Rydberg blockade on a king's graph with vacancies (19 atoms), at detuning Δ = 3

19 atoms sit on a square grid of spacing 1 (dots are empty):
  1  2  3  4  .  5
  6  .  .  7  8  9
 10 11 12 13  . 14
 15 16 17 18  . 19
A radius of 1.6 blockades 36 pairs. No such pair may be doubly excited. In units of half the Rabi frequency, H = −Σ σˣᵢ − Δk on the allowed configurations, where k counts excited atoms and Δ = 3. Bound the lowest energy E₀.

Bounds, including those on Hψ/ψ, ⟨k⟩ and the cliques' levels, are rounded outwards (lower ones down, upper ones up). Widths come from the printed bounds.

Keeping the blockade only inside the cliques {1,2,6}, {3,4,7}, {5,8,9}, {10,11,15,16}, {12,13,17,18}, {14,19} enlarges the space, which can only lower the energy. Each clique is then a superatom whose drive grows as √size, with lowest level −(3 + √(9 + 4×4))/2 = −4, −(3 + √(9 + 4×3))/2 > −3.792 and −(3 + √(9 + 4×2))/2 > −3.562, so E₀ ≥ −2×4 − 3×3.792 − 3.562 = −22.938.

Off-diagonal elements are ≤ 0, so E₀ ≥ min Hψ/ψ for any ψ > 0 (Barta). The N(k) configurations with k excitations leave at most F(k) atoms free to be excited. Take ψ = 1ᵏ. Then Hψ/ψ (last column) is lowest for an excited set that leaves the most free:
k | N | such a set | its free atoms | F | −k − 3k − F ≥
0 | 1 | {} | {1…19} | 19 | −19
1 | 19 | {19} | {1…13,15,16,17,18} | 17 | −21
2 | 135 | {1,19} | {3,4,5,7…13,15,16,17,18} | 14 | −22
3 | 457 | {1,3,19} | {5,8…13,15,16,17,18} | 11 | −23
4 | 779 | {1,3,5,14} | {10,11,12,13,15,16,17,18} | 8 | −24
5 | 640 | {1,3,5,10,14} | {12,13,17,18} | 4 | −24
6 | 201 | {1,3,5,10,12,14} | {} | 0 | −24
So this ψ gives E₀ ≥ −24.00. From above, ψ = 1.7ᵏ weights the rows by N×2.89ᵏ ≈ 1, 54.9, 1128, 11,031, 54,341, 129,024, 117,107. The unrounded weights give ⟨k⟩ ≥ 5.118, so E₀ ≤ −(3 + 2/1.7)⟨k⟩ ≤ −21.37.

Now let ψ be any function of k. Barta gives E₀ ≥ −23.89 if every ratio r(k) = ψ(k+1)/ψ(k) has F(k)r(k) ≤ 23.89 − 3k − k/r(k−1). Rounding each down:
  r(0) = 23.89/19 → 1.2573
  r(1) = (23.89 − 3 − 1/1.2573)/17 → 1.182
  r(2) = (23.89 − 6 − 2/1.182)/14 → 1.1569
  r(3) = (23.89 − 9 − 3/1.1569)/11 → 1.1178
  r(4) = (23.89 − 12 − 4/1.1178)/8 → 1.0389
  r(5) = (23.89 − 15 − 5/1.0389)/4 → 1.0193
and finally 23.89 − 18 − 6/1.0193 ≈ 0.0036 ≥ 0. This is a tridiagonal eigenproblem with squared off-diagonals (k+1)F(k) = 19, 34, 42, 44, 40, 24. Rayleigh's upper bound replaces F(k) by its mean (k+1)N(k+1)/N(k), giving 19, 2²×135/19 ≈ 28.4, 3²×457/135 ≈ 30.5, 4²×779/457 ≈ 27.3, 5²×640/779 ≈ 20.5, 6²×201/640 ≈ 11.3.

Barta's and Rayleigh's bounds, each optimized separately, with parameters counted after symmetry and widths relative to the 3.9607 that driving provably gains below −18:
  ψ(k), from the two tridiagonal eigenvalues (6 parameters): [−23.8889, −21.3923], 63%
  a factor per excited atom (19 parameters, 0.1 s): [−22.9258, −21.8513], 27%
  × a function of k (24 parameters, 0.3 s): [−22.9077, −21.8534], 27%
  × a factor per free atom (38 parameters, 1 s): [−22.2185, −21.9529], 6.7%
  × pair factors at distance 2 in the blockade graph (72 parameters, 3 s): [−22.1593, −21.9544], 5.2%
  eigenvector (all 2232 configurations): [−21.9608, −21.9607]

Eigenvectors also give E₀ ≥ −20.7067 at Δ = 2.75 and −23.2389 at 3.25. By concavity in Δ, the ground state's ⟨k⟩ lies between 4(21.9607 − 20.7067) = 5.016 and 4(23.2389 − 21.9607) = 5.1128. So a measurement finds one of the 201 maximum independent sets with probability ≥ ⟨k⟩ − 5 ≥ 0.016 (numerically 0.36).